How much do the electrons of Mo¹⁵⁺ repel?

Mo¹⁵⁺ (cobalt-like molybdenum) has 27 electrons and a fixed nucleus, with H = Σᵢ(−½∇ᵢ² − 42/rᵢ) + W (continuum, nonrelativistic, atomic units), where W sums 1/rᵢⱼ over 351 pairs. Bound ⟨W⟩ and ⟨Σ1/rᵢ⟩ in an exact ground state, of energy E.

Bounds are rounded outwards (lower ones down, upper ones up). The gap and percentages come from the printed numbers.

The Hartree–Fock determinant [Ar] 3d⁹ ²D gives E ≤ −3888.4. So for any number t, a lower bound L on H + tW gives, in the ground state, t⟨W⟩ ≥ L − E ≥ L + 3888.4. Smearing the 27 electrons to Gaussians of width s lowers their repulsion, and their difference from a screening charge (charges q shaped like exp(−r²/a²)) has a positive Coulomb energy. Dropping that square gives Onsager's inequality W ≥ Σᵢu(rᵢ) − D, with u(r) = maxₛ[Σq erf(r/√(a² + s²))/r − 1/(√(2π)s)] and D = ΣΣqq′/√(π(a² + a′²)). That leaves independent electrons, whose lowest levels we add up. At t = 0, (q, a) = (2, 0.038), (7.2, 0.12), (17.6, 0.36) gives D ≤ 1173.23 (the unrounded sum of self-energies near 42.0, 172, 343 and cross terms near 129, 110, 377). At a few radii, with one term for each Gaussian and the smeared electron's self-energy last, adding the terms as rounded:

r | best s | u(r) | screened charge 42 − ru
0.02 | 0.025 | 47 + 66 + 55 − 16 = 152 | 39.0
0.05 | 0.034 | 33.4 + 61.8 + 54.6 − 11.7 = 138.1 | 35.1
0.1 | 0.050 | 19.5 + 52.1 + 53.3 − 8.0 = 116.9 | 30.3
0.2 | 0.082 | 10.0 + 34.1 + 49.0 − 4.9 = 88.2 | 24.4
0.5 | 0.18 | 4.00 + 14.38 + 32.42 − 2.22 = 48.58 | 17.7
1 | 0.42 | 2.00 + 7.19 + 17.41 − 0.95 = 25.65 | 16.4

Lower bounds on the filled levels of −½∇² − 42/r + u are 1s² −737.82, 2s² −117.01, 2p⁶ −109.90, 3s² −31.62, 3p⁶ −28.75, 3d⁹ −23.35, so E ≥ −2814.95 − 1173.23 ≥ −3988.2. That gap, 99.8 or 2.6% of the upper bound's size, gets divided by t, so t can't be small, while a large t distorts the atom.

The ground state's kinetic energy is |E| (virial theorem), so rescaling it gives the sharper 2|E| − t⟨W⟩ ≤ 2√(|E||L|). As |E| − √(|E||L|) grows with |E| here, 3888.4 may stand for |E|. The table shows both versions.

t | L | ⟨W⟩, plain | ⟨W⟩, rescaled
−1 | −5194.0 | ≤ 1306 | ≤ 1212
−0.95 | −5126.2 | ≤ 1303 | ≤ 1214
−0.7 | −4797.9 | ≤ 1300 | ≤ 1232
−0.5 | −4549.8 | ≤ 1323 | ≤ 1271
−0.3 | −4314.9 | ≤ 1422 | ≤ 1385
−0.15 | −4147.6 | ≤ 1728 | ≤ 1701
0.15 | −3837.0 | ≥ 342 | ≥ 343
0.3 | −3694.1 | ≥ 647 | ≥ 655
0.5 | −3518.3 | ≥ 740 | ≥ 758
0.7 | −3363.9 | ≥ 749 | ≥ 776
1 | −3178.0 | ≥ 710 | ≥ 746
1.5 | −2943.7 | ≥ 629 | ≥ 673

At t = −1, the repulsion is gone, and L = −42²(2/2 + 8/8 + 17/18). Hence ⟨W⟩ ≤ 2(3888.4 − √(3888.4 × 5194.0))/(−1) ≤ 1212.

At t = 0.7, with u and D multiplied by 1.7, (q, a) = (2.6, 0.044), (8.1, 0.15), (14.3, 0.58) gives 1.7D ≤ 1391.89 (the unrounded sum of self-energies near 104, 297, 239 and cross terms near 258, 123, 371) and, per electron, the lower bounds 1s² −677.54, 2s² −78.50, 2p⁶ −68.41, 3s² −8.26, 3p⁶ −5.19, 4s² −0.36, 4p⁶ −0.16, 3d −0.12, so H + tW ≥ −1972.00 − 1391.89 ≥ −3363.9. Hence ⟨W⟩ ≥ 2(3888.4 − √(3888.4 × 3363.9))/0.7 ≥ 776.

So 776 ≤ ⟨W⟩ ≤ 1212, around the determinant's 1108. The width is 39% of that value and 4.4 times the energy gap, and rescaling removed 21% of the plain interval. The virial theorem also gives 42⟨Σ1/rᵢ⟩ = ⟨W⟩ + 2|E|, so ⟨Σ1/rᵢ⟩ is between (776 + 7776.8)/42 ≥ 203 and (1212 + 7976.4)/42 ≤ 219. The determinant has 2 × 41.5 + 2 × 9.4 + 6 × 9.4 + 2 × 3.3 + 6 × 3.2 + 9 × 3.1 ≈ 212, subshell by subshell. The ratio of repulsion to nuclear attraction, ⟨W⟩/(⟨W⟩ + 2|E|), lies between 0.088 and 0.135.